Weighted Anderson clusters for the spin-(½, 5/2, ½) Heisenberg three-leg triangular strip

Each cell n ∈ ℤ has spins aₙ, bₙ and cₙ of lengths ½, 5/2 and ½ (ħ = 1), and

H = Σₙ [aₙ·aₙ₊₁ + bₙ·bₙ₊₁ + cₙ·cₙ₊₁ + 2 (aₙ·bₙ + bₙ·cₙ + bₙ·aₙ₊₁ + cₙ·bₙ₊₁)].

Bound the ground-state energy per cell, e, by sharing each coupling among its copies in a finite cluster, equally and then optimally.

Gaps come from the printed, rounded bounds.

If the translates of K add up to H, then e is at least K's lowest level. All bounds are verified and rounded outwards. On the consecutive sites b₁, c₁, a₂, b₂, c₂, a₃ (written b₁…a₃), equal shares give

K = a₂·a₃ + b₁·b₂ + c₁·c₂ + 2 (a₂·b₂ + c₁·b₂) + b₁·c₁ + b₂·c₂ + b₁·a₂ + b₂·a₃.

The lowest sectors of K begin at −11.250 for total spin 0 (6 multiplets), −13.312 for 1 (14), −14.165 for 2 (16) and −11.030 for 3 (16). So e ≥ −14.165.

The lowest multiplet has ⟨b₁·c₁⟩ = 1.05 and ⟨b₂·c₂⟩ = −1.44; ⟨b₁·a₂⟩ = 1.05 and ⟨b₂·a₃⟩ = −1.44. To first order, moving part of a positive coupling to a copy with a higher mean raises the level. Optimizing and rounding gives

K = a₂·a₃ + b₁·b₂ + c₁·c₂ + 2 a₂·b₂ + 2 b₁·c₁ + 2 b₁·a₂ + 2 c₁·b₂.

The lowest sectors of K begin at −11.812 for total spin 0, −11.971 for 1, −12.113 for 2 and −11.160 for 3. So e ≥ −12.113. This cluster's −11.914 in the table below uses the shares before rounding.

Matrix-product states of bond dimension χ give e ≤ −9.685 (χ = 2), −10.261 (χ = 4), −10.589 (χ = 8), −10.737 (χ = 16), −10.786 (χ = 32) and −10.794 (χ = 48). For 7 of the 13 clusters tried, picked by their results, the table has the lower bound with equal shares, that level's total spin, and the bound with optimized shares. A gap is the distance to −10.794 as a fraction of |e| ≈ 10.794.

cluster | spins | states | equal shares | total spin | gap | optimized | gap | time
b₁…a₃ | 6 | 576 | −14.165 | 2 | 31% | −11.914 | 10% | 0.05 s
a₁…a₃ | 7 | 1152 | −15.046 | ½ | 39% | −11.895 | 10% | 0.1 s
c₁…c₃ | 7 | 1152 | −15.046 | ½ | 39% | −11.895 | 10% | 0.1 s
b₁…b₃ | 7 | 3456 | −11.386 | 3/2 | 5.5% | −11.164 | 3.4% | 0.1 s
a₁…b₃ | 8 | 6912 | −12.125 | 1 | 12% | −11.160 | 3.4% | 0.6 s
b₁…a₄ | 9 | 13824 | −12.800 | 3/2 | 19% | −11.157 | 3.4% | 1 s
a₁…a₄ | 10 | 27648 | −13.254 | 1 | 23% | −11.156 | 3.4% | 5 s

So −11.156 ≤ e ≤ −10.794. The lower bound comes from the row a₁…a₄, by a separate certificate that is not printed. On b₁…b₃ optimizing gains 0.222. With the rest kept equal, reweighting bₙ·bₙ₊₁ alone recovers under 0.1% of the unrounded gain; aₙ·bₙ, bₙ·cₙ, bₙ·aₙ₊₁ and cₙ·bₙ₊₁ alone, over 99.9%.

On a₁…a₄, the rounded shares below, listed from left to right, prove e ≥ −11.157. This cluster's −11.156 in the table above uses the shares before rounding. At the optimum, some state of the lowest level gives all copies of a term one mean. The means are uncertified.

term | copies' means at equal shares | new shares | common mean at the optimum | trial state
aₙ·aₙ₊₁ | 0.16, −0.23, −0.06 | 0.09, 0.79, 0.12 | −0.139 | −0.038
bₙ·bₙ₊₁ | −6.06, −6.07 | 0.49, 0.51 | −4.920 | −4.675
cₙ·cₙ₊₁ | −0.17, 0.21 | 0.84, 0.16 | −0.143 | −0.038
aₙ·bₙ | −1.72, 0.12, 0.25 | 0.01, 1.11, 0.88 | −0.745 | −0.756
bₙ·cₙ | 0.39, 0.50, −1.70 | 0.82, 1.17, 0.01 | −0.744 | −0.756
bₙ·aₙ₊₁ | −1.26, −1.14, −1.70 | 0.88, 1.11, 0.01 | −0.744 | −0.755
cₙ·bₙ₊₁ | −1.45, −1.54 | 1.07, 0.93 | −0.743 | −0.755

With coupling J on aₙ·bₙ, bₙ·cₙ, bₙ·aₙ₊₁ and cₙ·bₙ₊₁, the cluster b₁…a₃ has these rounded best shares. The upper bounds use χ ≤ 16.

J | equal-share bound | shares of bₙ·cₙ | bₙ·aₙ₊₁ | e ≥ | e ≤
0.5 | −10.25 | 0.25, 0.25 | 0.25, 0.25 | −10.25 | −8.069
1 | −10.581 | 1, 0 | 1, 0 | −10.25 | −8.356
3 | −18.283 | 2.75, 0.25 | 2.75, 0.25 | −14.926 | −14.150
4 | −22.842 | 3.75, 0.25 | 3.75, 0.25 | −18.707 | −18.336